A particle on a graph of six sites and six bonds with one lead

A particle hops with amplitude −1 along the bonds 1–2, 2–3, 2–4, 2–5, 4–5, 5–6, and along semi-infinite chains: one at site 5. The graph's sites have energies ε, and the chains' sites 0. Is the bottom of the spectrum, E₀, a bound state below the band edge −2?
  (a) ε = (0, 0, 0, 0, 0, 0)
  (b) ε = (2, 0, 1, 2, 0, 2)
  (c) ε = (1, 0, 0, 0, 1, 0)
  (d) ε = (0, 1, 0, 0, 1, 0)

Bounds are rounded outwards (lower ones down, upper ones up). Percentages come from the rounded numbers as printed.

(a) No hopping is positive, so for any positive ψ, H minus the ratios Hψ/ψ is a sum of squares. The least ratio is therefore a lower bound, even if ψ is not normalizable. Let ψ change by a factor x with each step out along a chain, where the ratio is then −x − 1/x. With x = 1/2 and ψ = (9, 23, 9, 18, 24, 10), Hψ on the graph is
  −23, −9 − 9 − 18 − 24 = −60, −23, −23 − 24 = −47, −23 − 18 − 10 − 12 = −63, −24
The least ratio is −21/8 there and −5/2 outside, so E₀ ≥ −21/8 = −2.625.

For an upper bound, take x = 1/2 and ψ = (2, 5, 2, 4, 5, 2). A chain at site i has the amplitudes ψᵢx, ψᵢx², …, which add ψᵢ²x²/(1 − x²) to the squared norm and −2ψᵢ²x/(1 − x²) to the energy. Over the chains Σψᵢ² = 25, so ⟨H⟩ = [−2(10 + 10 + 20 + 25 + 20 + 10) − 25·(4/3)]/[78 + 25·(1/3)] = −670/259 ≤ −2.5868. As that is below −2, the particle binds.

Hence −2.625 ≤ E₀ ≤ −2.5868, a gap of 6.5% of the trial state's binding energy (2.5868 − 2 = 0.5868). Numerically (uncertified) E₀ ≈ −2.5889, so the lower bound has 95% of the slack.

(b) With x = 5/8 and ψ = (5, 18, 6, 9, 20, 5), Hψ is
  10 − 18 = −8, −5 − 6 − 9 − 20 = −40, 6 − 18 = −12, 18 − 18 − 20 = −20, −18 − 9 − 5 − 25/2 = −89/2, 10 − 20 = −10
The least ratio is −89/40 there and −89/40 outside, so E₀ ≥ −2.225.

For an upper bound, take x = 2/3 and ψ = (2, 8, 2, 4, 9, 2). Over the chains Σψᵢ² = 81, so ⟨H⟩ = [−2(16 + 16 + 32 + 72 + 36 + 18) + 8 + 4 + 32 + 8 − 81·(12/5)]/[173 + 81·(4/5)] = −2612/1189 ≤ −2.1968. As that is below −2, the particle binds.

Hence −2.225 ≤ E₀ ≤ −2.1968, a gap of 14% of the trial state's binding energy (2.1968 − 2 = 0.1968). Numerically E₀ ≈ −2.2014, so the lower bound has 84% of the slack.

(c) With x = 7/12 and ψ = (7, 23, 10, 18, 18, 8), Hψ is
  7 − 23 = −16, −7 − 10 − 18 − 18 = −53, −23, −23 − 18 = −41, 18 − 23 − 18 − 8 − 21/2 = −83/2, −18
The least ratio is −83/36 there and −193/84 outside, so E₀ ≥ −83/36 ≥ −2.3056.

For an upper bound, take x = 3/5 and ψ = (3, 9, 4, 7, 7, 3). Over the chains Σψᵢ² = 49, so ⟨H⟩ = [−2(27 + 36 + 63 + 63 + 49 + 21) + 9 + 49 − 49·(15/8)]/[213 + 49·(9/16)] = −8830/3849 ≤ −2.2941. As that is below −2, the particle binds.

Hence −2.3056 ≤ E₀ ≤ −2.2941, a gap of 3.9% of the trial state's binding energy (2.2941 − 2 = 0.2941). Numerically E₀ ≈ −2.2953, so the lower bound has 90% of the slack.

(d) With x = 3/4 and ψ = (12, 25, 12, 25, 27, 13), Hψ is
  −25, 25 − 12 − 12 − 25 − 27 = −51, −25, −25 − 27 = −52, 27 − 25 − 25 − 13 − 81/4 = −225/4, −27
The least ratio is −25/12 there and −25/12 outside, so E₀ ≥ −25/12 ≥ −2.0834.

For an upper bound, take x = 3/4 and ψ = (4, 8, 4, 8, 9, 4). Over the chains Σψᵢ² = 81, so ⟨H⟩ = [−2(32 + 32 + 64 + 72 + 72 + 36) + 64 + 81 − 81·(24/7)]/[257 + 81·(9/7)] = −5241/2528 ≤ −2.0731. As that is below −2, the particle binds.

Hence −2.0834 ≤ E₀ ≤ −2.0731, a gap of 14% of the trial state's binding energy (2.0731 − 2 = 0.0731). Numerically E₀ ≈ −2.0745, so the lower bound has 86% of the slack.